Saturation field of competing exchange on the anisotropic triangular lattice, J = (−1, 1)

Spins 1/2 sit on the infinite anisotropic triangular lattice. Its 2D cell has one site (A), and A(0,1) is A shifted by (0,1) cells. Each cell's three bonds form two symmetry classes:
class 1, J₁ = −1: A–A(0,1), A–A(1,−1) (making a connected net)
class 2, J₂ = 1: A–A(1,0) (making chains)
H = Σ J Sᵢ·Sⱼ − h Σ Sᶻᵢ counts each bond once, with ħ = 1. Bound h*, the least h at which the fully polarized state is a ground state.

Bounds are rounded outwards (lower ones down, upper ones up), and a tiny safety margin can shift even round values. Gaps and percentages come from the printed bounds.

Let p₁, p₂ average the singlet projector Π = 1/4 − S·S by class, and n average ν = 1/2 − Sᶻ. A cell's energy exceeds the polarized state's by 2p₁ − p₂ + hn. Since 0 ≤ Πᵢⱼ ≤ νᵢ + νⱼ, and the antiferromagnetic couplings sum to 2 at A, h* ≤ 2.

A magnon is one flipped spin in a Bloch wave.

Each of these optimized states lies below the polarized one for h under its entry, by interval arithmetic.
state | h* ≥
one magnon, with Bloch phases (120°, 60°) per cell | 0.500
twelve unentangled spins, repeated by (3,0) (2,−4), with n = 0.07 | 0.467
one 14-site cluster, repeated by (4,−2) (1,3), with n = 0.25 | 0.478
one 14-site cluster joined by three 4-site and one 2-site gate, repeated by (4,−2) (1,3), with n = 0.29 | 0.497
A search for compact bound states of two, three or four magnons found none that beats one magnon.

Spread the coefficients of 2p₁ − p₂ + hn over a cluster to make an operator W, perhaps with added terms whose weights cancel over equivalent places. If W ≥ 0, then summing its symmetry copies shows that no state lies below the polarized one, so h* ≤ h. Here are six of 48 clusters tried with tuned weights, each the best trade-off of bound and simplicity in its size range, except V, picked as a weaker contrast:
I, a triangle with two of its nine neighbours: A, A(1,0), A(0,1), A(1,1), A(−1,1)
II, a triangle with four of its nine neighbours: A, A(1,0), A(0,1), A(1,1), A(−1,1), A(−1,0), A(2,0)
III, a triangle with four of its nine neighbours and two further sites: A, A(1,0), A(0,1), A(1,1), A(−1,1), A(−1,0), A(2,0), A(2,1), A(−2,1)
IV, a triangle with seven of its nine neighbours and two further sites: A, A(1,0), A(0,1), A(1,−1), A(1,1), A(−1,1), A(0,2), A(−1,2), A(−1,0), A(2,0), A(2,1), A(−2,1)
V, a class-2 bond with its eight neighbours and two further sites: A, A(1,0), A(0,1), A(1,−1), A(−1,0), A(2,0), A(−2,0), A(3,0), A(0,−1), A(1,1), A(−1,1), A(2,−1)
VI, a triangle with seven of its nine neighbours and four further sites: A, A(1,0), A(0,1), A(1,−1), A(1,1), A(−1,1), A(0,2), A(−1,2), A(−1,0), A(2,0), A(1,2), A(−2,2), A(2,1), A(−2,1)
The table has the best h at which a search by Newton's method certified each, to 0.001, with the number of free weights in brackets.
cluster | sites | equal weights | tuned weights | added pair terms | added three-site terms | gap relative to 0.500 | seconds
I | 5 | 0.962 | 0.783 (4) | 0.782 (8) | 0.781 (16) | 56% | 1
II | 7 | 1.007 | 0.725 (7) | 0.712 (19) | 0.708 (59) | 42% | 3
III | 9 | 0.963 | 0.701 (10) | 0.689 (34) | not run | 38% | 4
IV | 12 | 0.927 | 0.685 (16) | 0.672 (64) | not run | 34% | 50
V | 12 | 1.202 | 0.695 (9) | 0.672 (33) | not run | 34% | 20
VI | 14 | 1.034 | 0.672 (20) | 0.656 (90) | not run | 31% | 120

At h = 0.7, number the sites of V from 1 to 12 and share out these weights evenly:
Π, class 1, total 2: 0.97 over 1–3, 1–4, 2–3, 2–4; 0.71 over 1–9, 1–11, 2–10, 2–12; 0.32 over 5–9, 5–11, 6–10, 6–12
Π, class 2, total −1: −0.34 over 1–2; −0.36 over 1–5, 2–6; −0.25 over 3–10, 3–11, 4–9, 4–12; −0.05 over 5–7, 6–8
ν, total 0.7: 0.39 over 1, 2; 0.05 over 3, 4; 0.18 over 5, 6; 0.04 over 7, 8; 0.04 over 9, 10, 11, 12
With 1 to 6 flipped spins, W's lowest levels are 0.00037, 0.00011, 0.0014, 0.0064, 0.017, 0.049, and no other sector of flipped spins goes below the least of them. Interval Cholesky factorization proves W ≥ 0.00011 outside the polarized state, where it vanishes, so h* ≤ 0.7. The table's 0.695 comes from a separate certificate at that h, with the weights tuned to seven decimals.

The best upper bound is the table's entry for VI with added pair terms, whose certificate isn't printed. So 0.500 ≤ h* ≤ 0.656. Cluster VI closes 90% of the distance from 2 to 0.500. No state tried beats the single magnon's 0.500, but the bounds leave room for one.